Weighted cluster bounds for the spinless t–V model on the simple cubic lattice at n = 1/3

Spinless fermions move on an infinite three-dimensional lattice. The bond vectors, in the lattice basis, are (1,0,0), (0,1,0), (0,0,1). Each site has six bonds.

  H = Σ_bonds [−t T_ij + V n_i n_j],

with T_ij = c†_i c_j + h.c. and n_i = c†_i c_i. Here t = 1 and V = 1. There are n = 1/3 fermions per site, and e is the ground-state energy per site. How well do clusters of 2 to 14 sites bound e from below?

Bounds are rounded outwards (lower ones down, upper ones up), and a tiny safety margin can shift even round values. Unless stated otherwise, gaps and percentages come from the printed numbers.

Single bonds. First write H as a sum of two-site operators h.
  3 per cell: h = −T_12 + n_1 n_2. With N = 0 to 2 fermions the lowest levels are 0, −1 and 1.
A bond holds N = 2/3 on average, and the cheapest mixture has N = 0 and 1, with weights 1/3 and 2/3, so e ≥ 3 × [1/3 × (0) + 2/3 × (−1)] = −2.0000.

Upper bounds come from trial states. Uncorrelated sites, filled at random, have energy 1/3. A Hartree–Fock state with about equal densities on all sites gives e ≤ −0.6392. Separate rods holding 13/18 of the bonds, in matrix-product states of bond dimension 50, give e ≤ −0.4977. A gap is the distance from a lower bound to −0.6392, relative to the energy 1/3 + 0.6392 ≈ 0.9725 gained over the uncorrelated sites.

Anderson's clusters. Averaging a ground state over the lattice's symmetries keeps its energy and gives equivalent terms equal means. So if a cluster operator h has the same total coefficient, for each type of term, as one cell of H − μ Σ n_i, then e − (1/3)μ = ⟨h⟩, which is at least the lowest level λ of h over all sectors of particle number. Each bound has its own best μ, and a cluster's means refer to a mixture of the lowest states of h with the right density. The table gives the lower bound on e when each total is shared equally, and when the shares are optimized. Sites are named by position, so 100 is the site at (1,0,0).
row | sites | shape | bonds | largest sector | equal weights | optimized | gap | seconds
(a) | 000 001 010 | path | 2 | 3 | −2.1214 | −2.0001 | 140% | <0.1
(b) | 000 001 010 011 | 4-ring | 4 | 6 | −1.3904 | −1.3904 | 77% | <0.1
(c) | 000 001 010 100 | star | 3 | 6 | −1.6101 | −1.5509 | 94% | <0.1
(d) | 000 001 010 011 100 | 4-ring, one dangling site | 5 | 10 | −1.4426 | −1.3347 | 72% | <0.1
(e) | 001 010 011 012 021 | star | 4 | 10 | −1.3334 | −1.2989 | 68% | <0.1
(f) | 000 001 010 011 100 101 | two 4-rings | 7 | 20 | −1.3739 | −1.2255 | 60% | <0.1
(g) | 001 010 011 012 021 111 | star | 5 | 20 | −1.1563 | −1.1340 | 51% | <0.1
(h) | 000 001 010 011 100 101 110 | three 4-rings | 9 | 35 | −1.1832 | −1.1456 | 52% | <0.1
(i) | 011 101 110 111 112 121 211 | star | 6 | 35 | −1.0315 | −1.0161 | 39% | 0.1
(j) | 000 001 010 011 100 101 110 111 | six 4-rings | 12 | 70 | −0.9992 | −0.9992 | 37% | <0.1
(k) | 011 012 101 110 111 112 121 211 | 4-ring, four dangling sites | 8 | 70 | −1.2158 | −0.9945 | 37% | 0.2
(l) | 000 001 002 010 011 100 101 110 111 | six 4-rings, one dangling site | 13 | 126 | −1.0729 | −0.9992 | 37% | 0.2
(m) | 010 011 012 101 110 111 112 121 211 | two 4-rings, three dangling sites | 10 | 126 | −1.2891 | −0.9851 | 36% | 0.3
(n) | 000 001 002 010 011 012 100 101 110 111 | seven 4-rings | 15 | 252 | −1.0823 | −0.9977 | 37% | 0.5
(o) | 010 011 012 021 101 110 111 112 121 211 | three 4-rings, two dangling sites | 12 | 252 | −1.1769 | −0.9719 | 34% | 0.5
(p) | 000 001 002 010 011 012 100 101 102 110 111 112 | eleven 4-rings | 20 | 924 | −1.0596 | −0.9863 | 36% | 0.6
(q) | 011 012 101 102 110 111 112 113 121 122 211 212 | four 4-rings, two dangling sites | 15 | 924 | −1.1134 | −0.9355 | 30% | 0.9
(r) | 000 001 002 010 011 012 021 100 101 102 110 111 112 121 | twelve 4-rings | 23 | 3432 | −1.0592 | −0.9714 | 34% | 3
(s) | 010 011 012 021 101 110 111 112 120 121 122 131 211 221 | six 4-rings, two dangling sites | 19 | 3432 | −1.1225 | −0.9303 | 30% | 12
With equal weights (d), (f), (h), (k), (l), (m), (n), (o), (p), (q), (r) and (s) each lose to some smaller cluster. Optimized, (k) with 8 sites beats every equal-weight row. At equal size, optimized (e) beats (d), (g) beats (f), (i) beats (h), (k) beats (j), (m) beats (l), (o) beats (n), (q) beats (p) and (s) beats (r) despite having fewer bonds.

Number the sites as listed, from 1. Row (c) has bonds 12 13 14. Its optimized weights, at μ = 0.06, round to
  h = −3(T_12 + T_13 + T_14)/3 + 3(n_1 n_2 + n_1 n_3 + n_1 n_4)/3 + 0.71 n_1 − 0.77(n_2 + n_3 + n_4)/3.
With 0, 1, 2, … fermions the lowest levels are about 0.00, −1.572, −1.522, −1.567, 2.94. The proved minimum gives e ≥ −1.5716 + 0.06 × 1/3 = −1.5516. A separate certificate, not shown, has less rounded coefficients, and its own minimum over all particle numbers gives −1.5509.

Row (f) has bonds 12 13 15 24 26 34 56. Its optimized weights, at μ = −0.4, round to
  h = −0.55 T_12 − 1.85(T_13 + T_15 + T_24 + T_26)/4 − 0.6(T_34 + T_56)/2 + 0.96 n_1 n_2 + 2.34(n_1 n_3 + n_1 n_5 + n_2 n_4 + n_2 n_6)/4 − 0.3(n_3 n_4 + n_5 n_6)/2 − 0.18(n_1 + n_2)/2 + 0.58(n_3 + n_4 + n_5 + n_6)/4.
The levels are about 0.00, −1.095, −1.094, −1.091, −0.57, 0.59, 3.40. The proved minimum gives e ≥ −1.0951 − 0.4 × 1/3 ≥ −1.2285. A separate certificate with less rounded coefficients gives −1.2255.

Row (g) has bonds 13 23 34 35 36. Its optimized weights, at μ = 0.32, round to
  h = −3(T_13 + T_23 + T_34 + T_35 + T_36)/5 + 3(n_1 n_3 + n_2 n_3 + n_3 n_4 + n_3 n_5 + n_3 n_6)/5 − 0.72(n_1 + n_2 + n_4 + n_5 + n_6)/5 + 0.4 n_3.
The levels are about 0.00, −1.241, −1.17, −1.16, −1.19, −1.240, 2.68. The proved minimum gives e ≥ −1.2410 + 0.32 × 1/3 ≥ −1.1344. A separate certificate with less rounded coefficients gives −1.1340.

Row (m) has bonds 12 15 23 26 37 46 56 67 68 69. In its certificate, at μ = 0.34, h is the sum over rows of the coefficient times the average of the operators.
operators | equal share | mean at equal shares (uncertified) | optimized coefficient, rounded
T_ij, total −3:
  T_12, T_23 | 1/5 | 0.48 | −0.1
  T_15, T_37 | 1/5 | 0.79 | −0.11
  T_26 | 1/10 | 0.18 | −0.47
  T_46, T_68, T_69 | 3/10 | 0.51 | −1.4
  T_56, T_67 | 1/5 | 0.26 | −0.92
n_i n_j, total 3:
  n_1 n_2, n_2 n_3 | 1/5 | 0.06 | 0.19
  n_1 n_5, n_3 n_7 | 1/5 | 0.02 | 0.09
  n_2 n_6 | 1/10 | 0.08 | 0.82
  n_4 n_6, n_6 n_8, n_6 n_9 | 3/10 | 0.01 | 0.69
  n_5 n_6, n_6 n_7 | 1/5 | 0.10 | 1.21
n_i, total −0.34:
  n_1, n_3 | 2/9 | 0.56 | 0.04
  n_2 | 1/9 | 0.23 | −0.16
  n_4, n_8, n_9 | 1/3 | 0.19 | −0.2
  n_5, n_7 | 2/9 | 0.33 | −0.26
  n_6 | 1/9 | 0.41 | 0.24
The levels are about 0.00, −1.086, −1.098, −1.100, −1.093, −1.099, −1.098, −0.94, −0.74, 2.66. The proved minimum gives e ≥ −1.0996 + 0.34 × 1/3 ≥ −0.9863. A separate certificate with less rounded coefficients gives −0.9851. Equal weights let ⟨T_15⟩ exceed ⟨T_26⟩ by 0.61, and the optimum brings both to about 0.37.

Reweighting (m) gains 0.3040, or 47% of its gap at equal weights. By the unrounded bounds of separate runs, reweighting only T_ij gives 71% of that gain, only n_i gives 39% and only n_i n_j gives 30%. Reweighting all but T_ij gives 66%, all but n_i gives 77% and all but n_i n_j gives 95%.

The gap 0.3459 of (m) splits among the terms of H by the difference of their uncertified means:
term | coefficient per site | mean in the bound | in the best trial state | part of the gap
T_ij | −3 | 0.3703 | 0.3015 | 0.206
n_i n_j | 3 | 0.0419 | 0.0884 | 0.140

Result: −0.9303 ≤ e ≤ −0.6392, a gap of 30%. The lower bound comes from row (s), by a separate certificate that is not shown.